Particular solutions in a convex quadrilateral

The vertices are A(0, 0), B(6, 4), C(9, 8) and D(0, 7), anticlockwise. Enclose the lowest eigenvalues of the continuum −∇² with hard walls.

Bounds are rounded outwards (lower ones down, upper ones up), and the relative error ε is rounded up.

In polar coordinates about a corner, with θ = 0 on the next side and continuous across the polygon, write [ν] = J_ν(0.8r) sin νθ. If ν is a multiple of 180°/angle, this vanishes on both adjacent sides. The sum u of the terms below solves −∇²u = 0.8²u exactly, and is fitted to be small on the walls. Every fit starts from an accurate finite-element estimate of the level.

corner | angle | terms | r, θ at (3, 5) | value there
A | 56.31° | −1.68[3.197] − 0.52[6.393] | 5.831, 25.3° | −0.7087
B | 160.56° | 1.21[1.121] − 1.35[2.242] + 0.3[3.363] + 0.72[4.484] + 0.1[5.605] − 1.96[6.726] | 3.162, 108.4° | 1.0309
C | 46.79° | 0.06[3.847] − 0.02[7.694] | 6.708, 20.2° | 0.0231
D | 96.34° | 1.32[1.868] − 0.35[3.737] + 0.5[5.605] + 0.91[7.474] | 3.606, 56.3° | 0.6533

side | u at its midpoint, corner by corner | proved bound on its size along the side
AB | 0.0077 − 0.0131 = −0.0054 | 0.0061
BC | 0.0191 − 0.0138 = 0.0053 | 0.0055
CD | 0.1258 − 0.1228 = 0.0030 | 0.0069
DA | 0.0069 − 0.0115 = −0.0046 | 0.0050

On the disc of radius 2.3 about (3, 5), the angular mean of u is 0.999 J₀(0.8r), whose square integrates to 0.999²π×2.3²(J₀² + J₁²), with J₀ = 0.317 and J₁ = 0.582 at the rim. So ‖u‖ ≥ 2.69. Then ε = (wall maximum)√area/‖u‖ ≤ 0.0069√37.5/2.69 ≤ 0.016, and Moler–Payne puts a level between 0.8²/(1 ± ε), in [0.629, 0.651]. It is λ₁, since finite elements prove λ₂ ≥ 1.21. Longer sums, with the wavenumber refitted, give:

terms | relative error ε | lower | upper | time
16 | 0.0089 | 0.634 | 0.646 | 0.1 s
24 | 0.00071 | 0.63957 | 0.64049 | 0.1 s
32 | 0.00018 | 0.63991 | 0.64015 | 0.2 s
40 | 1.2×10⁻⁵ | 0.640024 | 0.640041 | 0.2 s
48 | 4.1×10⁻⁶ | 0.6400299 | 0.6400352 | 0.3 s

With one corner left out and all 32 terms placed at the others, ε is 0.014 without B (ν = 1.121), 0.00071 without D (ν = 1.868), 0.00019 without C (ν = 3.847) and 0.00018 without A (ν = 3.197).

Higher levels are enclosed in the same way, and numbered by finite-element bounds on their neighbours.

level | the one before ≤ | the next ≥ | ε, 48 terms | enclosure
2 | 0.641 | 1.74 | 5.1×10⁻⁶ | 1.227629 to 1.227643
3 | 1.23 | 2.04 | 3.0×10⁻⁵ | 1.77206 to 1.77217
4 | 1.78 | 2.61 | 1.8×10⁻⁵ | 2.075525 to 2.075600